A Delsarte–Yudin test of the harmonic frame {0, 1, 3, 9, 12, 16} modulo 30 as a ground state of −r on ℂP⁵

N = 30 pure states of a system with 6 levels act as classical particles. Unit vectors x and y have the distance r = √(1 − |⟨x,y⟩|²). The energy E sums −r over all 435 pairs, and E₀ is its minimum. The candidate is the states with amplitudes ω^(ja)/√6, where ω = exp(2πi/30), a runs over 0, 1, 3, 9, 12, 16, and j = 0, …, 29.

Bounds are rounded outwards (lower ones down, upper ones up). Unlike other decimals, differences from a bound (also as percentages) use its printed value.

Among the a, the differences 1, 2, …, 15 modulo 30 occur 1, 1, 2, 1, 0, 1, 1, 1, 2, 0, 1, 1, 1, 1, 2 times. So |Σ ω^(ja)|² = 5, 7, 5, 7, 0, 1, 5, 7, 5, 12, 5, 1, 5, 7, 0 for j = 1, …, 15, and dividing by 36 gives the squared overlaps.

With t = |⟨x,y⟩|², a pair has f(t) = −(1 − t)^(1/2). The zonal polynomials of ℂP⁵ are P₁ = (6t − 1)/5, P₂ = (28t² − 14t + 1)/15, P₃ = (120t³ − 108t² + 24t − 1)/35, … Decimals are calculated from unrounded values, and then rounded.
t | partners n | f | P₁ | P₂ | P₃
0 | 3 | −1 | −1/5 | 1/15 | −1/35
1/36 | 4 | −0.9860133 | −1/6 | 41/972 | −23/1944
5/36 | 12 | −0.92796073 | −1/30 | −131/4860 | 1111/68040
7/36 | 8 | −0.89752747 | 1/30 | −43/972 | 181/13608
1/3 | 2 | −0.81649658 | 1/5 | −1/27 | −1/63
So E/N = ½ Σ n f = −13.446397. The candidate's structure factors S_k = 1 + Σ n P_k are S₁ = 0, S₂ = 50/81, S₃ = 215/189, so it's a 1-design. Any configuration's S_k are sums of squares, and for h = Σ c_k P_k,
2E/N = 30c₀ − h(1) + Σ n (f − h) + Σ_(k≥1) c_k S_k.
A bound needs h ≤ f and c₁, c₂, … ≥ 0.

With S₁ = 0 the 29 partners have the mean t = 4/29, so Jensen's inequality suggests a tangent there. At t = 4/29, f = −0.92847669 and f′ = 0.53851648, so the tangent is h = −0.91300208 + 0.44876373 P₁. The slack f − h = (t − 4/29)² f⁽²⁾(ξ)/2 is nonnegative, like every derivative of f. Hence E₀/N ≥ (30c₀ − h(1))/2 ≈ (30 × (−0.91300208) − (−0.46423835))/2, and
−13.4630 ≤ E₀/N ≤ −13.4463.

These bounds differ by 0.0167, which is 6.3% of the 0.265 saved over random positions. Of the slack, 25.0% comes from t = 0, 21.6% from t = 1/36, under 0.1% from t = 5/36, 12.5% from t = 7/36 and 40.9% from t = 1/3. The candidate is not a ground state: numerical descent reaches a verified E/N ≤ −13.4625, which is below the candidate's E/N by 0.0161, or 96% of the gap. So −13.4630 ≤ E₀/N ≤ −13.4625.